Slicing a planar region

(a) A particle is confined by hard walls to |x| < 1 and 0 < y < w, where w = 1/4 − x²/8. Enclose the lowest eigenvalue E₀ of −∇².
(b) As in (a), with w = 1/2 − x²/4.
(c) As in (a), with w = 1 − x²/2.

Bounds are rounded outwards (lower ones down, upper ones up), and the constants 5.78 and 49/5 are rounded down. Gaps and percentages come from the rounded numbers as printed.

(a) As
  1/4 − w = x²/8 ≥ 0
the region fits in a rectangle, and E₀ ≥ π²(1/4 + 16) = 65π²/4 > 160.3. The region's area is 1/2 − 1/12 = 5/12, so by Faber–Krahn, with the unit disc's level above 5.78, E₀ ≥ 5.78π/(5/12) = 1734π/125 > 43.5.

Each vertical slice costs at least π²/w², and π² > 49/5. So for any f(x) > 0, E₀ ≥ inf U with U = 49/(5w²) − f″/f.

f = (1 − x²) has −f″/f = −2/((1 + x)(x − 1)), and
  (1 − x)(1 + x)(2 − x²)²(U − 794/5) = 3176x²/5 − 792x⁴ + 794x⁶/5 = x²(1 − x²)(3166/5 − 794x²/5) + 2x² ≥ 0
so E₀ ≥ 794/5 = 158.8.

f = e^(−13x²/2) has −f″/f = 13 − 169x², and
  (2 − x²)²(U − 508/3) = 28/15 − 152x²/3 + 1559x⁴/3 − 169x⁶ = (7220/21)(x² − 7/95)² + x⁴(1231/7 − 169x²) ≥ 0
so E₀ ≥ 508/3 > 169.3.

The state g(x)√(2/w) sin(πy/w) has the energy ∫[g′² + π²g²/w² + (π²/3 + 1/4)g²w′²/w²] and the squared norm ∫g², if g(±1) = 0. For g = 4(1 − x²)³w = 1 − 7x²/2 + 9x⁴/2 − 5x⁶/2 + x⁸/2,
  ∫g′² = 98/3 − 504/5 + 1068/7 − 1192/9 + 738/11 − 240/13 + 32/15 = 24832/9009
  ∫g²/w² = 32 − 64 + 96 − 640/7 + 160/3 − 192/11 + 32/13 = 32768/3003
  ∫g²w′²/w² = 2/3 − 12/5 + 30/7 − 40/9 + 30/11 − 12/13 + 2/15 = 2048/45045
  ∫g² = 2 − 14/3 + 17/2 − 73/7 + 155/18 − 52/11 + 43/26 − 1/3 + 1/34 = 97792/153153
so E₀ ≤ [24832/9009 + 512/45045 + π²(32768/3003 + 2048/135135)]/(97792/153153) < 173.3.

So 169.3 ≤ E₀ ≤ 173.3, a gap of 2.3% of E₀ itself. Numerically (uncertified) E₀ ≈ 171.20. On the same scale the lower bounds 160.3, 43.5, 158.8 and 169.3 miss it by 6.4%, 75%, 7.2% and 1.1%, and the upper by 1.2%.

(b) As
  1/2 − w = x²/4 ≥ 0
the region fits in a rectangle, and E₀ ≥ π²(1/4 + 4) = 17π²/4 > 41.94. The region's area is 1 − 1/6 = 5/6, so by Faber–Krahn, with the unit disc's level above 5.78, E₀ ≥ 5.78π/(5/6) = 867π/125 > 21.79.

f = (1 − x²)e^(−x²/4) has −f″/f = 5/2 − x²/4, and
  (2 − x²)²(U − 125/3) = 2/15 + 467x²/3 − 229x⁴/6 − x⁶/4 = x²(1 − x²)(461/12 + x²/4) + 469x²/4 + 2/15 ≥ 0
so E₀ ≥ 125/3 > 41.66.

f = e^(−7x²/2) has −f″/f = 7 − 49x², and
  (2 − x²)²(U − 227/5) = 16/5 − 212x²/5 + 788x⁴/5 − 49x⁶ = (x² − 3/20)²(1389/10 − 49x²) + 299/4000 + 149x²/400 + 4x⁴ ≥ 0
so E₀ ≥ 227/5 = 45.4.

For g = 2(1 − x²)³w = 1 − 7x²/2 + 9x⁴/2 − 5x⁶/2 + x⁸/2,
  ∫g′² = 98/3 − 504/5 + 1068/7 − 1192/9 + 738/11 − 240/13 + 32/15 = 24832/9009
  ∫g²/w² = 8 − 16 + 24 − 160/7 + 40/3 − 48/11 + 8/13 = 8192/3003
  ∫g²w′²/w² = 2/3 − 12/5 + 30/7 − 40/9 + 30/11 − 12/13 + 2/15 = 2048/45045
  ∫g² = 2 − 14/3 + 17/2 − 73/7 + 155/18 − 52/11 + 43/26 − 1/3 + 1/34 = 97792/153153
so E₀ ≤ [24832/9009 + 512/45045 + π²(8192/3003 + 2048/135135)]/(97792/153153) < 46.74.

So 45.40 ≤ E₀ ≤ 46.74, a gap of 2.9% of E₀ itself. Numerically (uncertified) E₀ ≈ 46.634. On the same scale the lower bounds 41.94, 21.79, 41.66 and 45.40 miss it by 10%, 53%, 11% and 2.6%, and the upper by 0.23%.

(c) As
  1 − w = x²/2 ≥ 0
the region fits in a rectangle, and E₀ ≥ π²(1/4 + 1) = 5π²/4 > 12.33. The region's area is 2 − 1/3 = 5/3, so by Faber–Krahn, with the unit disc's level above 5.78, E₀ ≥ 5.78π/(5/3) = 867π/250 > 10.89.

f = (1 − x²)e^(−x²/4) has −f″/f = 5/2 − x²/4, and
  (2 − x²)²(U − 49/4) = 1/5 + 38x² − 35x⁴/4 − x⁶/4 = x²(1 − x²)(9 + x²/4) + 29x² + 1/5 ≥ 0
so E₀ ≥ 49/4 = 12.25.

f = e^(−7x²/4) has −f″/f = 7/2 − 49x²/4, and
  (2 − x²)²(U − 13) = 6/5 − 11x² + 79x⁴/2 − 49x⁶/4 = (605/24)(x² − 12/55)² + x⁴(343/24 − 49x²/4) ≥ 0
so E₀ ≥ 13.

For g = (1 − x²)w = 1 − 3x²/2 + x⁴/2,
  ∫g′² = 6 − 24/5 + 8/7 = 82/35
  ∫g²/w² = 2 − 4/3 + 2/5 = 16/15
  ∫g²w′²/w² = 2/3 − 4/5 + 2/7 = 16/105
  ∫g² = 2 − 2 + 13/10 − 3/7 + 1/18 = 292/315
so E₀ ≤ [82/35 + 4/105 + π²(16/15 + 16/315)]/(292/315) < 14.47.

So 13.00 ≤ E₀ ≤ 14.47, a gap of 10% of E₀ itself. Numerically (uncertified) E₀ ≈ 14.247. On the same scale the lower bounds 12.33, 10.89, 12.25 and 13.00 miss it by 13%, 24%, 14% and 8.8%, and the upper by 1.6%.